Randomly cut springs in a harmonic honeycomb lattice with second neighbours: the zero-point energy

Atoms of mass 1 on the infinite honeycomb lattice with second neighbours (short bonds to first and long bonds to second neighbours) have one displacement x each. A site has 3 short bonds and 6 long bonds. A bond costs ½K(x_i − x_j)², with K = 10 (short) and 1 (long), and each site has a tether 10x². Independently, with probability 1/2, each short bond is removed.
Bound the quantum ground-state energy per atom, e, with ħ = 1.

Bounds and ranges, including those in percent, are rounded outwards (lower ends down, upper ends up). Gaps and other percentages come from the printed bounds.

Let ξ = 1 or 0 be the factor on a short bond's stiffness, so that ξ_k = ⟨ξᵏ⟩ = 1/2 for every k ≥ 1. With D the force-constant matrix in mass-weighted coordinates, e = ½ tr √D per atom. This is 3.690117 to 3.690118 if every ξ = 1, and 2.546550 to 2.546551 if every ξ = 0. It is jointly concave in the ξ's and, as a trace norm, jointly convex in their square roots. By Jensen's inequality, the uniform crystal with ξ = 1/2 gives e ≤ 3.181, and that with ξ = 1/4 = ⟨√ξ⟩² gives e ≥ 2.885. Raising one ξ lowers D^(−1/2), and with it the slope of e in any other, so e is also concave in the probability. Two pure domains thus give e ≥ 1/2 × 3.690117 + 1/2 × 2.546550 ≥ 3.118.

At most μ₀ = 1 mode per atom can have ω > 0. The moments μ_k = tr Dᵏ per atom are sums over closed walks on the springs. Staying on one has the weight K(1/m_i + 1/m_j), and stepping to another at the same atom ±K/m (a tether is a spring with one end fixed). Using one short bond j times brings a factor ξ_j:
μ₁ = 26 + 30ξ₁ = 41
μ₂ = 682 + 1560ξ₁ + 600ξ₂ + 600ξ₁² = 1912
μ₃ = 18032 + 61380ξ₁ + 46800ξ₂ + 45000ξ₁² + 12000ξ₃ + 36000ξ₁ξ₂ + 6000ξ₁³ = 99122
μ₄ = 480154 + 2163840ξ₁ + 2448000ξ₂ + 2282400ξ₁² + 1248000ξ₃ + 3648000ξ₁ξ₂ + 504000ξ₁³ + 240000ξ₄ + 960000ξ₁ξ₃ + 540000ξ₂² + 840000ξ₁²ξ₂ = 5555674

Now 2e sums ω over the modes, and μ_k sums ω²ᵏ. By Hölder's inequality, e ≤ ½√(μ₀μ₁) ≤ 3.2016 and e ≥ ½√(μ₁³/μ₂) ≥ 3.0019. Polynomials that are nonnegative for ω ≥ 0 and have no odd power beyond ω, summed over the modes, do better:
(ω − 5)²(ω − 8)²(ω² + 26ω + 209) = ω⁶ − 218ω⁴ + 26601ω² − 175760ω + 334400 ≥ 0, so 351520e ≤ 334400μ₀ + 26601μ₁ − 218μ₂ + μ₃, or e ≤ 3.1502.
ω(ω − 6)²(ω − 8)²(61ω³ + 1708ω² + 17236ω + 65856) = 61ω⁸ − 12776ω⁶ + 1033936ω⁴ − 48798720ω² + 151732224ω ≥ 0, so 303464448e ≥ 48798720μ₁ − 1033936μ₂ + 12776μ₃ − 61μ₄, or e ≥ 3.1349.

Such polynomials with n double roots need the moments up to μ_2n, and the best roots are Gauss nodes. The moments are exact, from an expansion in the fluctuations of ξ with the listed number of terms.
n | μ_2n/μ_(2n−1) | terms | e ≥ | e ≤ | gap/upper bound | seconds from n − 1 to n
2 | 56.0 | 130 | 3.1377 | 3.1493 | 0.37% | 0.004
3 | 61.5 | 938 | 3.14697 | 3.14782 | 0.027% | 0.01
4 | 64.6 | 6374 | 3.147666 | 3.147745 | 0.0025% | 0.04
5 | 66.5 | 41672 | 3.147730 | 3.147739 | 0.00029% | 0.3
In all, 3.147730 ≤ e ≤ 3.147739.

The random mixture lies 0.942% to 0.943% above two pure domains. At other probabilities, with n = 6:
probability | μ₁ | μ₂ | e ≥ | e ≤ | excess over domains
0.1 | 53 | 3112 | 3.586012 | 3.586014 | 0.286% to 0.287%
0.25 | 48.5 | 2639.5 | 3.425847 | 3.425849 | 0.635% to 0.636%
0.75 | 33.5 | 1259.5 | 2.854919 | 2.854921 | 0.793% to 0.794%
0.9 | 29 | 904 | 2.671818 | 2.671820 | 0.410% to 0.411%